Building a superpotential for a harmonic trap with a Gaussian dimple, one function at a time

In the continuum in three dimensions, H = −½∇² + V(r) (ħ = 1, unit mass), with V(r) = r²/2 − 5e^(−0.5r²). Bound the lowest level E with ℓ = 0 and with ℓ = 1 by factorizing H. Errors are relative to the kinetic energy.

Bounds are rounded outwards (lower ones down, upper ones up). Errors come from the printed numbers, unless stated otherwise.

For ℓ = 0 and any φ(r), let A = d/dr − 1/r + φ. On reduced radial functions H = ½A†A + L, where L = V + ½(φ′ + 2φ/r − φ²), so E ≥ inf L (Barta), as A†A ≥ 0. If the solution of Au = 0 has a finite norm and energy, it gives the upper bound ⟨L⟩. Maximizing inf L is a convex problem. Of 33 candidate terms, each step adds the one that does best and can be rounded and proved in interval arithmetic, with near ties going to the shorter formula. A few of the others, picked by rank, are compared with it, using unrounded and uncertified optima. The tables give each step's bounds, L at a few radii, and the time to round and prove the lower bound. Errors are measured from the middle of the node count's interval.

1. Alone, r/√(4 + r²) leaves an error of 0.85%. Using r/(4 + r²) instead would make it 13 times as large, and using r e^(−0.25r²) instead would make it 17 times as large. With φ = 4.42r/√(4 + r²), L = 0.5r² + 6.63/√(4 + r²) − 9.7682r²/(4 + r²) − 2.21r²/(4 + r²)^(3/2) − 5e^(−0.5r²) ≥ −1.722, tightest at r ≈ 0.84. Here u = r exp(−4.42√(4 + r²)).
2. Adding r e^(−r²) removes 95% of the error. That gain would be 98% as large with r/√(1 + r²), under 1% with √(1 + r) and under 1% with a constant. With φ = 4.465r/√(4 + r²) − 0.0383r e^(−r²), L = 0.5r² + 6.6975/√(4 + r²) − 9.9681125r²/(4 + r²) − 2.2325r²/(4 + r²)^(3/2) − 5e^(−0.5r²) − 0.05745e^(−r²) + 0.0383r²e^(−r²) + 0.1710095r²e^(−r²)/√(4 + r²) − 0.000733445r²e^(−2r²) ≥ −1.71022, tightest at r ≈ 0.66 and 1.4. Here u = r exp(−4.465√(4 + r²) − 0.01915e^(−r²)).
3. Adding r/√(1 + r²) removes 31% of the error. That gain would be 94% as large with r/(1 + r²), under 1% with √(1 + r) and under 1% with a constant. With φ = 4.52r/√(4 + r²) − 0.025r e^(−r²) − 0.04164r/√(1 + r²), φ′ = 18.08/(4 + r²)^(3/2) + 0.025(2r² − 1)e^(−r²) − 0.04164/(1 + r²)^(3/2) and L ≥ −1.71001, tightest at r ≈ 0, 0.72 and 1.4.

A validated node count gives −1.70955069 < E < −1.70955067, with a kinetic energy near 1.46.
step | lower | error | upper | error | L(0.1) | L(0.44) | L(0.77) | L(1.2) | L(2) | time
1 | −1.722 | 0.85% | −1.709490 | 0.0042% | −1.686 | −1.705 | −1.721 | −1.708 | −1.607 | 20 ms
2 | −1.71022 | 0.046% | −1.7095439 | 0.00046% | −1.70879 | −1.70987 | −1.71013 | −1.70981 | −1.6813 | 60 ms
3 | −1.71001 | 0.031% | −1.7095447 | 0.00041% | −1.70993 | −1.70984 | −1.70999 | −1.70969 | −1.6848 | 90 ms

Refitting without one term multiplies the final unrounded error by 44 (r/√(4 + r²)), 2.0 (r e^(−r²)) and 1.5 (r/√(1 + r²)). At step 2 the dual optimum (uncertified), the lowest-energy distribution that these terms can't rule out, puts probabilities 0.766 and 0.234 at r ≈ 0.633 and 1.42. Its ⟨r⟩ ≈ 0.817 and ⟨V⟩ ≈ −3.17 compare with the true 0.806 and −3.17.

For ℓ = 1, L = V + ½(φ′ + 4φ/r − φ²).

1. Alone, r/√(4 + r²) leaves an error of 0.34%. Using r e^(−0.2r) instead would make it 9.9 times as large, and using r/(4 + r²) instead would make it 31 times as large. With φ = 4.21r/√(4 + r²), L = 0.5r² + 10.525/√(4 + r²) − 8.86205r²/(4 + r²) − 2.105r²/(4 + r²)^(3/2) − 5e^(−0.5r²) ≥ 0.2133, tightest at r ≈ 1.1. Here u = r² exp(−4.21√(4 + r²)).
2. Adding r e^(−0.5r) removes 60% of the error. That gain would be 94% as large with r/√(0.25 + r²). With φ = 4.279r/√(4 + r²) − 0.0523r e^(−0.5r), L = 0.5r² + 10.6975/√(4 + r²) − 0.13075e^(−0.5r) + 0.013075r e^(−0.5r) − 9.1549205r²/(4 + r²) + 0.2237917r²e^(−0.5r)/√(4 + r²) − 2.1395r²/(4 + r²)^(3/2) − 0.001367645r²e^(−r) − 5e^(−0.5r²) ≥ 0.2178, tightest at r ≈ 0, 0.99 and 1.7. Here u = r² exp(−4.279√(4 + r²) − 0.2092e^(−0.5r) − 0.1046r e^(−0.5r)).
3. Adding 1/r removes 13% of the error. That gain would be 105% as large with r e^(−25r²) (a longer formula, which leaves nearly the same error). With φ = 4.3r/√(4 + r²) − 0.07r e^(−0.5r) + 0.0001/r, L = 0.000149995/r² + 0.5r² + 10.74957/√(4 + r²) − 0.174993e^(−0.5r) + 0.0175r e^(−0.5r) − 9.245r²/(4 + r²) + 0.301r²e^(−0.5r)/√(4 + r²) − 2.15r²/(4 + r²)^(3/2) − 0.00245r²e^(−r) − 5e^(−0.5r²) ≥ 0.2182, tightest at r ≈ 0.86 and 1.8.

A validated node count gives 0.2207730 < E < 0.2207732, with a kinetic energy near 2.18.
step | lower | error | upper | error | L(0.3) | L(0.73) | L(1.1) | L(1.5) | L(2) | time
1 | 0.2133 | 0.34% | 0.220871 | 0.0045% | 0.2514 | 0.2214 | 0.2134 | 0.2183 | 0.2413 | 20 ms
2 | 0.2178 | 0.14% | 0.220831 | 0.0027% | 0.2292 | 0.2205 | 0.2182 | 0.2188 | 0.2270 | 50 ms
3 | 0.2182 | 0.12% | 0.220826 | 0.0024% | 0.2204 | 0.2187 | 0.2196 | 0.2203 | 0.2251 | 80 ms

These factorizations alone put the excitation energy between 1.9277 and 1.9309.